Anharmonic zero-point energy of difluoroarsine

In dimensionless normal coordinates q ∈ ℝ⁶, without rotational and Coriolis terms, model difluoroarsine (SMILES F[AsH]F) by H = Σωᵢ(pᵢ² + qᵢ²)/2 + V₃ + V₄ + Σqᵢ⁶, with pᵢ = −i∂ᵢ. In cm⁻¹, ω₁ = 2096 (As–H stretch), ω₂ = 845 (bend), ω₃ = 810 (bend), ω₄ = 685 (As–F stretch), ω₅ = 662 (As–F stretch) and ω₆ = 259 (bend), and

V₃ = −204q₁³ + 110q₁q₂² − 45q₁q₂q₄ + 128q₁q₃² + 59q₁q₃q₅ − 12q₂³ − 56q₂q₃² + 26q₂q₃q₅ − 17q₃²q₄ + 19q₃²q₆ − 24q₄³ − 76q₄q₅² − 7.4q₆³,
V₄ = 26q₁⁴ − 64q₁²q₂² − 69q₁²q₃² − 23q₁²q₃q₅ − 0.73q₁²q₄² − 1.7q₁²q₅² + 3.6q₂⁴ + 13q₂²q₃² + 0.62q₂²q₄² − 1.4(q₂²q₆² + q₄²q₆²) + 5.1q₃⁴ − 0.36q₃²q₄² + 0.94q₃²q₅² − 0.57q₃²q₆² + q₄⁴ + 8q₄²q₅² + 1.4q₅⁴ − 2.6q₅²q₆² + 0.44q₆⁴.

These are the leading terms, rounded, of a fit to B3LYP/def2-TZVPP gradients, and the sextic wall is added by hand. Bound the lowest eigenvalue E. All claims are about this model, not about experiment.

Bounds, including any figure marked "at least", are rounded outwards (lower ones down, upper ones up), and the threshold for t is rounded up. Widths and percentages come from the printed numbers.

The wall is needed. Without it, the potential along q = t(1, 1, 0, 0, 0, 0) is 1470.5t² − 106t³ − 34.4t⁴, negative beyond t = 5.18, so a wave packet moved out there has arbitrarily low energy.

The harmonic ground state has energy 2678.5, plus ¾(26 + 3.6 + 5.1 + 1 + 1.4 + 0.44) + ¼(−64 − 69 − 0.73 − 1.7 + 13 + 0.62 − 2.8 − 0.36 + 0.94 − 0.57 + 8 − 2.6) = −1.645 from V₄ and 11.25 from the wall. So E ≤ 2688.105. At second order, V₃'s mean slopes lower this by 187²/4192 + 46²/1690 + 82.5²/1370 + 1.6²/518 = 14.57, and its three-quantum states by 8.52 (4.96 from q₁³). The result, 2665.02, is no bound.

For polynomials Wᵢ(q), ‖(∂ᵢ + Wᵢ)ψ‖² ≥ 0 says that pᵢ² ≥ ∂ᵢWᵢ − Wᵢ². So E ≥ L if the potential plus Σωᵢ(∂ᵢWᵢ − Wᵢ²)/2 − L is a sum of squares. A semidefinite program finds W and Gram matrices of sizes 50 and 34, which are then made exact and checked. The slack is the distance from L to the best upper bound, 2665.37, relative to the 22.7 by which the harmonic state lies above that.

terms in Wᵢ | coefficients | L | slack | time
linear | 24 | 1834.3 | 3660% | 1.0 s
linear, and qᵢ², qᵢ³ | 34 | 2401.5 | 1160% | 1.3 s
any quadratic (without qᵢ³) | 92 | 2215.8 | 1980% | 1.2 s
cubic in qᵢ and one other mode | 132 | 2629.3 | 159% | 1.3 s
any cubic | 268 | 2659.2 | 27% | 3.2 s

Ritz's method gives E ≤ 2673.59 with up to 2 quanta (28 states), 2665.47 with up to 4 quanta (210 states), 2665.38 with up to 6 quanta (924 states) and 2665.37 with up to 10 quanta (8008 states).

The last certificate's largest terms are

W₁ ≈ 0.989q₁ − 0.096q₁² − 0.068 + 0.028q₃²
W₂ ≈ 0.999q₂ + 0.067q₁q₂ − 0.041q₁²q₂ − 0.04
W₃ ≈ 0.993q₃ + 0.084q₁q₃ − 0.046q₂q₃ − 0.042q₁²q₃
W₄ ≈ 1.002q₄ − 0.076 − 0.037q₅² − 0.034q₄²
W₅ ≈ 1.003q₅ − 0.073q₄q₅ + 0.021q₁q₃ + 0.019q₂q₃
W₆ ≈ 1.009q₆ − 0.027q₆² + 0.013q₃² + 0.012q₆³

To first order, −204q₁³ calls for 3·(−204)/6288 = −0.097 as the coefficient of q₁² in W₁; the optimum has −0.096. The dual program is a relaxation: it minimizes the energy over moments of q that obey just these inequalities. The next table gives the fall in L when one Wᵢ alone is kept linear, and uncertified moments for linear W / cubic W / the best Ritz state.

mode | loss | ⟨q⟩ | ⟨q²⟩ | ⟨q⁴⟩
1 (2096) | 190 | −0.056 / 0.092 / 0.089 | 0.830 / 0.531 / 0.525 | 13.55 / 0.80 / 0.85
2 (845) | 6.0 | 0.089 / 0.056 / 0.055 | 0.809 / 0.508 / 0.505 | 13.08 / 0.78 / 0.76
3 (810) | 3.2 | 0 | 0.938 / 0.506 / 0.503 | 16.42 / 0.78 / 0.75
4 (685) | 12 | 0.046 / 0.117 / 0.114 | 0.549 / 0.513 / 0.509 | 3.25 / 0.79 / 0.77
5 (662) | 1.5 | 0 | 0.679 / 0.500 / 0.496 | 4.46 / 0.75 / 0.73
6 (259) | 3.5 | −0.029 / 0.005 / 0.003 | 0.525 / 0.492 / 0.486 | 1.75 / 0.73 / 0.69

Of the first row's slack, the second row (one-mode terms) removes 68%, and the fourth (those and pairs of modes) 96%. For this model of difluoroarsine, 2659.2 ≤ E ≤ 2665.37, a width of 0.23% of E. The harmonic value 2678.5 is too high by at least 13, and the second-order one is not excluded. With the wall raised from 1, the same methods give [2673, 2687] (width 14) at 3 and [2716, 2748] (width 32) at 10.

Gaps and ratios use the printed bounds unless stated. Intermediate decimals and uncertified values are each rounded from full precision. The final lower bound is the row 'any cubic', and needs its whole certificate, not just the terms printed.